Quantum bond vibrations in the anion of pentalene, C₈H₆⁻

In a Su–Schrieffer–Heeger model without Coulomb terms, 9 π electrons in all, each of spin ½, move on 8 carbon atoms, bonded along 1–2–3–4–5–6–7–8–1, 3–7. The one-electron matrix h has −t on each of the 9 bonds, and each t is the coordinate of its own untruncated oscillator, with the potential (t − 1)²/κ and the quantum ω. In units of an unstrained bond's hopping, κ = 0.6 and ω = 0.05. Enclose the ground energy E, counted from the free oscillators' zero-point energy.

Bounds are rounded outwards (lower ones down, upper ones up), and both terms of a bond's energy are rounded so as to lower it. The tables' gaps come from the printed numbers.

At t = 1, det(x + h) = x(x − 1)(x + 2)(x² − 2)(x³ − x² − 4x + 2). The occupied Hückel levels are −2.343, −1.414, −1.000, −0.471, 0, the last singly, which give −10.456. A Lewis structure that doubles 1–8, 2–3, 4–5, at t = 1.6, gives E ≤ −3·2.6 = −7.8.

At any geometry the electrons' energy is at least −tr|X| + μ, with X = h − μ, and tr|X| ≤ tr(A + XA⁻¹X)/2 for every matrix A > 0. That is quadratic in the t's, so H lies above a set of softened harmonic oscillators. For μ = 0 and a diagonal A, each atom adds −A/2. A bond gains −ct², with c the mean of 1/A on its two atoms, and its ground energy is −c/(1 − κc) + (ω/2)(√(1 − κc) − 1).
A = 2.1, as in McClelland's bound, gives E ≥ −8·1.05 − 9(0.6667 + 0.0039) = −14.4354. Better, take A = 2 on the six atoms with two bonds and 2.4 on the two atoms with three bonds:
four bonds of type 2–2: c = 1/2, 1 − κc = 7/10, energy −0.7143 − 0.0041
four bonds of type 2–3: c = 11/24, 1 − κc = 29/40, energy −0.6322 − 0.0038
one bond of type 3–3: c = 5/12, 1 − κc = 3/4, energy −0.5556 − 0.0034
So E ≥ −(6·2 + 2·2.4)/2 − 4·0.7184 − 4·0.636 − 1·0.559 = −14.3766.

From above, relaxing the bonds to t = 1 + κp, with p the bond order, moves the levels to −3.13, −1.97, −1.31, −0.66, 0, at an elastic cost of 1.845. From the unrounded levels, that determinant gives E ≤ −12.299, and mixing in states with one phonon and one electron–hole pair gives E ≤ −12.317 (30 ms). The tables give upper minus lower bound relative to the upper bound's gain over Hückel, here 1.861. The choice A = |X|, with μ at the Fermi level, makes the inequality exact at one geometry, but here μ lies on the half-filled level, so |X| is singular. The first two rows are worked above, and the last bound is a separate certificate with a full matrix A.
A | E ≥ | gap
a number | −14.4354 | 114%
by number of bonds | −14.3766 | 111%
optimized (50 ms) | −12.520 | 11%

The optimized A leaves frequencies of 0.15, 0.27, 0.32, 0.42, 0.72, 0.79, 0.81, 0.81, 0.86 times ω. Against the determinant it loses 0.221, 56% of that in the potential's minimum and 44% in zero-point energy, while the phonon admixture gains 0.018. Uncertified:
bonds | relaxed t | mean t in the lower bound
1–2, 1–8, 4–5, 5–6 | 1.39 | 1.39
2–3, 3–4, 6–7, 7–8 | 1.31 | 1.31
3–7 | 1.32 | 1.32

one change | range of relaxed t | E ≥, optimized A | E ≤ | gap
ω = 0.03 | as above | −12.481 | −12.310 | 9.2%
ω = 0.3 | as above | −12.899 | −12.388 | 26%
ω = 0.5 | as above | −13.141 | −12.433 | 36%
ω = 1 | as above | −13.661 | −12.519 | 55%
κ = 0.1 | 1.05 to 1.07 | −10.826 | −10.766 | 19%
κ = 0.2 | 1.10 to 1.13 | −11.168 | −11.077 | 15%
κ = 0.3 | 1.16 to 1.20 | −11.507 | −11.387 | 13%
κ = 1.2 | 1.61 to 1.79 | −14.591 | −14.173 | 11%
κ = 1.5 | 1.71 to 2.05 | −15.653 | −15.100 | 12%